Blume–Emery–Griffiths model on the tetragonal lattice of chains, with J₁, J₂, K₁ and D

The infinite tetragonal lattice of chains consists of the integer points (x, y, z), with metric R² = 3x² + 3y² + z². Each site has a spin S = 0 or ±1, and H = Σ J SᵢSⱼ + Σ K Sᵢ²Sⱼ² + Σ D Sᵢ², counting each pair once, with couplings labelled by symmetry class.

class | R² | example | pairs per site
1 | 1 | (0,0,0) to (0,0,1) | 1
2 | 3 | (0,0,0) to (1,0,0) | 2

Bound the ground-state energy per site, E₀, for (J₁, J₂, K₁, D) = (−3, 1, 1, 3), (5, 1, 4, 5), (3, −1, −2, 3) and (−4, −1, 1, 1).

With spatial averages Q = ⟨S²⟩, C = ⟨SᵢSⱼ⟩ and X = ⟨Sᵢ²Sⱼ²⟩, the energy per site is E = J₁C₁ + 2J₂C₂ + K₁X₁ + DQ. An inequality that holds in every state of a small cluster can be averaged over all the cluster's symmetry images. That makes it a linear constraint on these moments in any configuration, periodic or not. Below, a, b, c, … are the values on a cluster's sites, in order, and brackets give the classes of their pairs. Each step adds a constraint that the last optimum violates, and minimizes E again. The steps were picked from a wider search, with the final certificate known.

For (−3, 1, 1, 3), E = 3Q − 3C₁ + 2C₂ + X₁. Term by term, E ≥ −5 at the moments (Q, C₁, C₂, X₁) = (0, 1, −1, 0).
On the pair a (0,0,0), b (0,0,1) [in class 1], the integer N = a−b has ⟨N⟩ = 0 and ⟨N²⟩ = 2Q − 2C₁, so N(N−1) ≥ 0 gives L₁ = Q − C₁ ≥ 0. It was −1 at the last optimum; now linear programming gives E ≥ −2 at (0, 0, −1, 0).
On (0,0,0), (1,0,0) [in class 2], a² + b² + 2ab ≥ 0 in all 3² states, so L₂ = Q + C₂ ≥ 0. It was −1, but (1, 1, −1, 0) still reaches −2.
On the sites of L₁, −ab + a²b² ≥ 0 in all 3² states, so L₃ = −C₁ + X₁ ≥ 0. It was −1; now E ≥ −1 at (1, 1, −1, 1).
The certificate is E + 1 = 2L₁ + L₂ + L₃ + (1 + C₂), in which no term is negative. From above, a search of periodic cells suggests S = −1 where x + y ≡ 0 mod 2; otherwise S = +1 (2-site cell). Per cell SᵢSⱼ sums to 2 over 2 and −4 over 4 pairs, which matches the optimum, so E₀ = −1.
Relative to the ordering energy (a uniformly random configuration’s energy minus this one’s), 22/9 + 1 = 31/9, the gap went 116%, 29%, 29%, 0, and dropping one constraint reopens it to 29% (L₁), 29% (L₂) or 29% (L₃). For general couplings the multipliers are −J₁ − K₁ on L₁, J₁ + K₁ + D on L₂, K₁ on L₃ and 2J₂ − J₁ − K₁ − D on (1 + C₂). Varying J₂ alone, the proof holds for J₂ ≥ 1/2. Below 1/2 the structure is beaten by S = 0 everywhere, with moments (0, 0, 0, 0).

For (5, 1, 4, 5), E = 5Q + 5C₁ + 2C₂ + 4X₁. With L₁ to L₃, E ≥ −5 at (0, −1, 0, 0).
On the sites of L₁, ab + a²b² ≥ 0 in all 3² states, so L₄ = C₁ + X₁ ≥ 0. It was −1; now E ≥ −1 at (0, −1, 0, 1).
On the sites of L₁, a² + b² − 2a²b² ≥ 0 in all 3² states, so L₅ = Q − X₁ ≥ 0. It was −1; now E ≥ 0 at (0, 0, 0, 0).
The certificate is E = 2L₂ + 5L₄ + L₅ + 2Q. Take S = 0 everywhere. Per cell SᵢSⱼ sums to 0 over 1 and 0 over 2 pairs, which matches the optimum, so E₀ = 0.
Relative to the ordering energy, 46/9, the gap went 98%, 20%, 0, and dropping one constraint reopens it to 39% (L₂), 98% (L₄) or 20% (L₅). As C₁ = L₄ + L₅ − Q, any configuration within ε of E₀ has −(1/2)ε ≤ C₁ ≤ ε.

For (3, −1, −2, 3), E = 3Q + 3C₁ − 2C₂ − 2X₁. With L₁ to L₅, E ≥ −4 at (1, −1, 1, 1).
The certificate is E + 4 = L₄ + 3L₅ + 2(1 + C₁) + 2(1 − C₂). Take S = −1 where z ≡ 0 mod 2; otherwise S = +1 (2-site cell). Per cell SᵢSⱼ sums to −2 over 2 and 4 over 4 pairs, which matches the optimum, so E₀ = −4.
Relative to the ordering energy, 10/9 + 4 = 46/9, dropping one constraint reopens the gap to 20% (L₄) or 59% (L₅). The simpler choice of S = 0 everywhere has moments (0, 0, 0, 0), so the certificate's nonzero terms are 1 + C₁ = 1 and 1 − C₂ = 1, and it lies 2·1 + 2·1 = 4 above the lower bound.

For (−4, −1, 1, 1), E = Q − 4C₁ − 2C₂ + X₁. With L₁ to L₅, E ≥ −4 at (1, 1, 1, 1).
The certificate is E + 4 = L₁ + L₃ + 2(1 − C₁) + 2(1 − C₂). Take S = +1 everywhere. Per cell SᵢSⱼ sums to 1 over 1 and 2 over 2 pairs, which matches the optimum, so E₀ = −4.
Relative to the ordering energy, 10/9 + 4 = 46/9, dropping one constraint reopens the gap to 20% (L₃). Dropping just L₁ costs nothing. For general couplings the multipliers are D on L₁, K₁ on L₃, −J₁ − K₁ − D on (1 − C₁) and −2J₂ on (1 − C₂). Varying J₂ alone, the proof holds for J₂ ≤ 0. Above 0 the structure is beaten by S = −1 where x + y ≡ 0 mod 2; otherwise S = +1 (2-site cell), with moments (1, 1, −1, 1).

The searches whose results were kept took 0.01 s, with candidate clusters and inequalities already listed.